Casimir bounds for Ni₁₀Cu₅ as a 15-site fragment of the face-centred cubic lattice

Sites 1, 2, 8, 14, 15 are Cu²⁺ (s = 1/2); sites 3…7, 9…13 are Ni²⁺ (s = 1). H = Σ J Sᵢ·Sⱼ over 26 bonds (model values, cm⁻¹):
J = 20 on 1–3, 1–4, 2–5, 2–6, 4–8, 5–8, 7–8, 8–9, 8–11, 8–12, 10–14, 11–14, 12–15, 13–15
J = 8 on 3–4, 3–7, 4–7, 5–6, 5–9, 6–9, 7–10, 7–11, 9–12, 9–13, 10–11, 12–13
Bound E₀, the lowest of its 1,889,568 energies, by splitting H into solvable pieces.

Bounds are rounded outwards (lower ones down, upper ones up). Gaps, the slack and its shares come from the printed numbers.

If H is a sum of pieces, E₀ is at least the sum of their lowest eigenvalues. S(A) sums the spins on the sites A, so S(A)² = Σ s(s+1) + 2Σ Sᵢ·Sⱼ. Two such spins of sizes a and b, coupled to c (written a ⊗ b → c), have S(A)·S(B) = [c(c+1) − a(a+1) − b(b+1)]/2. Images are under the 8 symmetries generated by (2 15)(5 12)(6 13) and (1 2)(3 6)(4 5)(7 9)(10 13)(11 12)(14 15).

Minimizing each bond, E₀ ≥ −14×20×(1/2)×(1 + 1) − 12×8×1×(1 + 1) = −472. That would need S₇·S(3,4,8,10,11) = −4×2 − 1 = −9, below its minimum −5.5.

A star is a site with some of its neighbours. A linear program shares the couplings among stars:
  16 S₈·S(4,5,7,9,11,12) ≥ −16×(1/2)×(6 + 1) = −56
  4 S₇·S(3,4,8,10,11) ≥ −4×1×(9/2 + 1) = −22; likewise S₉·S(5,6,8,12,13)
  4 S₄·S(1,3,7,8) ≥ −4×1×(3 + 1) = −16; likewise S₅·S(2,6,8,9), S₁₁·S(7,8,10,14) and S₁₂·S(8,9,13,15)
  4 S₃·S(1,4,7) ≥ −4×1×(5/2 + 1) = −14; likewise S₆·S(2,5,9), S₁₀·S(7,11,14) and S₁₃·S(9,12,15)
  16 S₁·S(3,4) ≥ −16×(1/2)×(2 + 1) = −24; likewise S₂·S(5,6), S₁₄·S(10,11) and S₁₅·S(12,13)
Pairs in several pieces get their full J: 16 + 4 = 20 on 1–3, 1–4, 4–8, 7–8; 2×4 = 8 on 3–4, 3–7, 4–7 (and pairs equivalent by symmetry). So E₀ ≥ −56 − 2×22 − 4×16 − 4×14 − 4×24 = −316. No weights do better: ⟨Sᵢ·Sⱼ⟩ = −0.5625 on 1–3; −0.9375 on 1–4; −1.5625 on 3–4; −1.375 on 3–7; −1 on 4–7; −0.5 on 4–8; −0.75 on 7–8 (and images) obeys all such inequalities at this energy. But it makes S(1,3,4)² = 4.75 + 2×(−0.5625 − 0.9375 − 1.5625) = −1.375, below its minimum 0.75.

Adding triangles:
  12 S₈·S(4,5,11,12) ≥ −12×(1/2)×(4 + 1) = −30
  4 S₇·S(3,8,10) ≥ −4×1×(5/2 + 1) = −14; likewise S₉·S(6,8,13)
  12 S₁·S(3,4) ≥ −12×(1/2)×(2 + 1) = −18; likewise S₂·S(5,6), S₁₄·S(10,11) and S₁₅·S(12,13)
  4 S(1,3,4)² ≥ 4×(1/2)×(3/2) = 3; likewise S(2,5,6)², S(10,11,14)² and S(12,13,15)²
  4 S(4,7,8)² ≥ 4×(1/2)×(3/2) = 3; likewise S(5,8,9)², S(7,8,11)² and S(8,9,12)²
  4 S₇·S(3,10) ≥ −4×1×(2 + 1) = −12; likewise S₉·S(6,13)
Pairs in several pieces get their full J: 12 + 8 = 20 on 1–3, 1–4, 4–8; 2×4 = 8 on 3–7; 2×8 + 4 = 20 on 7–8 (and pairs equivalent by symmetry). Subtract the squares' s(s+1) terms, 32×0.75 + 64×2 = 152. So E₀ ≥ −30 − 2×14 − 4×18 + 4×3 + 4×3 − 2×12 − 152 = −282. Bicliques such as S(1,7)·S(3,4) gain nothing.

S(A)², S(B)² and S(A)·S(B) commute, so mixed pieces are solvable too, bonded or not:
  7 S₇·S(3,4,8,10,11) + S(3,4,8,10,11)² is least at 1 ⊗ 7/2 → 5/2: 7×(−4.5) + 15.75 = −15.75 [2 images]
  9 S₈·S(4,5,7,11,12) + 0.5 S(4,5,7,11,12)² is least at 1/2 ⊗ 4 → 7/2: 9×(−2.5) + 0.5×20 = −12.5 [2 images]
  −S₄·S(5,8,9,12) + 0.25 S(5,8,9,12)² is least at 1 ⊗ 3/2 → 5/2: −1.5 + 0.25×3.75 = −0.5625 [4 images]
  −2 S₄·S(7,10,11) + 0.5 S(7,10,11)² is least at 1 ⊗ 2 → 3: −2×2 + 0.5×6 = −1 [4 images]
  20 S₁·S(3,4) + 2.5 S(3,4)² is least at 1/2 ⊗ 2 → 3/2: 20×(−1.5) + 2.5×6 = −15 [4 images]
  −2 S₃·S₈ ≥ −2×1×(1/2) = −1; likewise S₆·S₈, S₈·S₁₀ and S₈·S₁₃
  −2 S₃·S₁₀ ≥ −2×1×1 = −2; likewise S₆·S₁₃
  −S₄·S₁₁ ≥ −1×1 = −1; likewise S₅·S₁₂
  3 S₇·S₈ ≥ −3×(1/2)×(1 + 1) = −3; likewise S₈·S₉
Pairs in several pieces get their full J: 5 + 2 + 1 = 8 on 3–4; 7 + 1 = 8 on 3–7; 2 − 2 = 0 on 3–8, 3–10, 3–11; 2×1 − 2×1 = 0 on 4–5; 7 + 2×1 + 2×0.5 − 2 = 8 on 4–7; 2×9 + 2 + 2×0.5 − 1 = 20 on 4–8; 1 − 1 = 0 on 4–9; 2 + 2×1 + 2×0.5 − 1 − 2×2 = 0 on 4–11; 9 + 7 + 3 + 2×0.5 = 20 on 7–8 (and pairs equivalent by symmetry). Subtract the squares' s(s+1) terms, 42×2 + 3×0.75 = 86.25. So E₀ ≥ −2×15.75 − 2×12.5 − 4×0.5625 − 4×1 − 4×15 − 4×1 − 2×2 − 2×1 − 2×3 − 86.25 = −225.

Any state's mean energy bounds E₀ from above. A collinear state with 3, 4, 5, 6, 10, 11, 12, 13 down frustrates 3–4, 5–6, 7–8, 8–9, 10–11, 12–13 and gives −12×10 − 8×8 + 4×8 + 2×10 = −132. In a coupled state Sᵢ acts as gᵢS(A) (projection theorem), with g = 1 at first. Joining A to B adds the energy K times the product S(A)·S(B), where K = Σ J gᵢgⱼ over the bonds between them:
  Align S(3,4) to 2: g = 1/2, inner bonds 8×1 = 8.
  Align S(5,6) to 2: g = 1/2, inner bonds 8×1 = 8.
  Align S(10,11) to 2: g = 1/2, inner bonds 8×1 = 8.
  Align S(12,13) to 2: g = 1/2, inner bonds 8×1 = 8.
  S₂ with S(5,6), 1/2 ⊗ 2 → 3/2: product (3.75 − 0.75 − 6)/2 = −1.5, K = 2×20×(1/2) = 20, energy −30; g scales by (0.75 − 1.5)/3.75 = −1/5 and 6/5.
  S(10,11) with S₁₄, 2 ⊗ 1/2 → 3/2: product (3.75 − 6 − 0.75)/2 = −1.5, K = 2×20×(1/2) = 20, energy −30; g scales by (6 − 1.5)/3.75 = 6/5 and −1/5.
  S(12,13) with S₁₅, 2 ⊗ 1/2 → 3/2: product (3.75 − 6 − 0.75)/2 = −1.5, K = 2×20×(1/2) = 20, energy −30; g scales by (6 − 1.5)/3.75 = 6/5 and −1/5.
  S(2,5,6) with S(12,13,15), 3/2 ⊗ 3/2 → 3: product (12 − 3.75 − 3.75)/2 = 2.25, K = 0, energy 0; g scales by 1/2 and 1/2.
  S₁ with S(3,4), 1/2 ⊗ 2 → 3/2: product (3.75 − 0.75 − 6)/2 = −1.5, K = 2×20×(1/2) = 20, energy −30; g scales by (0.75 − 1.5)/3.75 = −1/5 and 6/5.
  S(1,3,4) with S(10,11,14), 3/2 ⊗ 3/2 → 3: product (12 − 3.75 − 3.75)/2 = 2.25, K = 0, energy 0; g scales by 1/2 and 1/2.
  S(2,5,6,12,13,15) with S₉, 3 ⊗ 1 → 2: product (6 − 12 − 2)/2 = −4, K = 4×8×(3/10) = 9.6, energy −38.4; g scales by (12 − 4)/6 = 4/3 and −1/3.
  S(1,3,4,10,11,14) with S₇, 3 ⊗ 1 → 2: product (6 − 12 − 2)/2 = −4, K = 4×8×(3/10) = 9.6, energy −38.4; g scales by (12 − 4)/6 = 4/3 and −1/3.
  S(1,3,4,7,10,11,14) with S(2,5,6,9,12,13,15), 2 ⊗ 2 → 4: product (20 − 6 − 6)/2 = 4, K = 0, energy 0; g scales by 1/2 and 1/2.
  S(1…7,9…15) with S₈, 4 ⊗ 1/2 → 7/2: product (15.75 − 20 − 0.75)/2 = −2.5, K = 4×20×(1/5) + 2×20×(−1/6) = 28/3, energy −70/3.
So E₀ ≤ 4×8 − 4×30 − 2×38.4 − 70/3 = −2822/15, with S = 7/2.

method | certified E₀ | relative gap to −199.66
26 bonds | ≥ −472.00 | 136%
+ 173 stars | ≥ −316.00 | 58%
+ 12 triangles | ≥ −282.00 | 41%
+ 10 bicliques | ≥ −282.00 | 41%
26 pieces as above | ≥ −225.00 | 13%
best mixed pieces found on pairs, ≤ 6 connected sites, stars or bicliques (0.2 s) | ≥ −216.88 | 8.6%
SDP, ⟨O†O⟩ ≥ 0 for O linear in the spins (26 moments, <0.1 s) | ≥ −318.85 | 60%
SDP, O quadratic (860 moments, 0.7 s) | ≥ −206.87 | 3.6%
collinear | ≤ −132.00 | 34%
coupled | ≤ −188.13 | 5.8%
matrix-product state (80 multiplets kept, S = 3/2, 3 s) | ≤ −199.66 | 0

Uncertified ⟨Sᵢ·Sⱼ⟩, averaged over images, in the matrix-product state (coupled state in brackets): −0.673 (−0.750) on 1–3, −0.620 (−0.750) on 1–4, 0.262 (1.000) on 3–4, −1.265 (−1.200) on 3–7, −0.678 (−1.200) on 4–7, −0.527 (−0.500) on 4–8, −0.008 (0.417) on 7–8. The last split's slack, −199.66 + 225 = 25.34, divides among its pieces by how far their means in that state (from unrounded correlations) exceed their minima:
piece | mean | minimum | share with images
−2 S₄·S(7,10,11) + 0.5 S(7,10,11)² | 0.52 | −1 | 24%
3 S₇·S₈ | −0.02 | −3 | 24%
−S₄·S(5,8,9,12) + 0.25 S(5,8,9,12)² | 0.22 | −0.5625 | 12%
−2 S₃·S₈ | −0.22 | −1 | 12%
9 S₈·S(4,5,7,11,12) + 0.5 S(4,5,7,11,12)² | −11.26 | −12.5 | 10%
20 S₁·S(3,4) + 2.5 S(3,4)² | −14.55 | −15 | 7%
7 S₇·S(3,4,8,10,11) + S(3,4,8,10,11)² | −14.88 | −15.75 | 7%
−2 S₃·S₁₀ | −1.64 | −2 | 3%
−S₄·S₁₁ | −0.85 | −1 | 1%